Contact wells on a line

(a) A particle on the line has H = −d²/dx² − Σgᵢδ(x − xᵢ) (ħ²/2m = 1), with g = (3, 2, 1, −1/2, 1) at the points 0, 1, 2, 3, 4. Enclose the lowest energy E₀.
(b) As in (a), with g = (3, 2, 3, −1/2, 1).

Bounds are rounded outwards (lower ones down, upper ones up). Gaps and percentages come from the rounded numbers as printed.

(a) At fixed values v on the wells, the least ∫(ψ′² + κ²ψ²) is κv·Mv. A stretch of length L adds coth κL to M's diagonal at both ends and −1/sinh κL between them, and a half-line adds 1. So E₀ ≥ −κ² exactly when κM − diag g ≥ 0, and as no off-diagonal entry is positive it is enough that κ(Mv)ᵢ ≥ gᵢvᵢ for one positive v. Rational e^κ makes M rational.

κ = ln 6 gives (coth, 1/sinh) = (37/35, 12/35) for L = 1. With v = (1, 1, 1, 1, 1),
  (12/7) ln 6 ≥ 3, as (Mv)₁ = 72/35 − 12/35 = 12/7
  (10/7) ln 6 ≥ 2, as (Mv)₂ = −12/35 + 74/35 − 12/35 = 10/7
  (10/7) ln 6 ≥ 1, as (Mv)₃ = −12/35 + 74/35 − 12/35 = 10/7
  (10/7) ln 6 ≥ −1/2, as (Mv)₄ = −12/35 + 74/35 − 12/35 = 10/7
  (12/7) ln 6 ≥ 1, as (Mv)₅ = −12/35 + 72/35 = 12/7
so E₀ ≥ −ln²6 > −3.211.

κ = ln 5 gives (coth, 1/sinh) = (13/12, 5/12) for L = 1. With v = (19, 10, 3, 1, 1),
  (425/12) ln 5 ≥ 57, as (Mv)₁ = 475/12 − 25/6 = 425/12
  (25/2) ln 5 ≥ 20, as (Mv)₂ = −95/12 + 65/3 − 5/4 = 25/2
  (23/12) ln 5 ≥ 3, as (Mv)₃ = −25/6 + 13/2 − 5/12 = 23/12
  (1/2) ln 5 ≥ −1/2, as (Mv)₄ = −5/4 + 13/6 − 5/12 = 1/2
  (5/3) ln 5 ≥ 1, as (Mv)₅ = −5/12 + 25/12 = 5/3
so E₀ ≥ −ln²5 > −2.591.

κ = ln(9/2) gives (coth, 1/sinh) = (85/77, 36/77) for L = 1. Then v = (2, 1, 0, 0, 0) has Mv = (288/77, 14/11, −36/77, 0, 0), and κv·Mv = (576/77 + 14/11) ln(9/2) < 12 + 2 = Σgv². So E₀ ≤ −ln²(9/2) < −2.262.

So −2.591 ≤ E₀ ≤ −2.262, a gap of 13% of |E₀|. Numerically (uncertified) E₀ ≈ −2.5826. On the same scale the lower bounds −3.211 and −2.591 miss it by 24% and 0.33%, and the upper by 12%.

(b) κ = ln 8 gives (coth, 1/sinh) = (65/63, 16/63) for L = 1. With v = (1, 1, 1, 1, 1),
  (16/9) ln 8 ≥ 3, as (Mv)₁ = 128/63 − 16/63 = 16/9
  (14/9) ln 8 ≥ 2, as (Mv)₂ = −16/63 + 130/63 − 16/63 = 14/9
  (14/9) ln 8 ≥ 3, as (Mv)₃ = −16/63 + 130/63 − 16/63 = 14/9
  (14/9) ln 8 ≥ −1/2, as (Mv)₄ = −16/63 + 130/63 − 16/63 = 14/9
  (16/9) ln 8 ≥ 1, as (Mv)₅ = −16/63 + 128/63 = 16/9
so E₀ ≥ −ln²8 > −4.325.

κ = ln(11/2) gives (coth, 1/sinh) = (125/117, 44/117) for L = 1. With v = (5, 4, 5, 1, 1),
  (1034/117) ln(11/2) ≥ 15, as (Mv)₁ = 1210/117 − 176/117 = 1034/117
  (560/117) ln(11/2) ≥ 8, as (Mv)₂ = −220/117 + 1000/117 − 220/117 = 560/117
  (1030/117) ln(11/2) ≥ 15, as (Mv)₃ = −176/117 + 1250/117 − 44/117 = 1030/117
  −(14/117) ln(11/2) ≥ −1/2, as (Mv)₄ = −220/117 + 250/117 − 44/117 = −14/117
  (22/13) ln(11/2) ≥ 1, as (Mv)₅ = −44/117 + 242/117 = 22/13
so E₀ ≥ −ln²(11/2) > −2.907.

κ = ln 5 gives (coth, 1/sinh) = (13/12, 5/12) for L = 1. Then v = (1, 1, 1, 0, 0) has Mv = (5/3, 4/3, 7/4, −5/12, 0), and κv·Mv = (5/3 + 4/3 + 7/4) ln 5 < 3 + 2 + 3 = Σgv². So E₀ ≤ −ln²5 < −2.590.

So −2.907 ≤ E₀ ≤ −2.590, a gap of 11% of |E₀|. Numerically (uncertified) E₀ ≈ −2.8673. On the same scale the lower bounds −4.325 and −2.907 miss it by 51% and 1.4%, and the upper by 9.7%.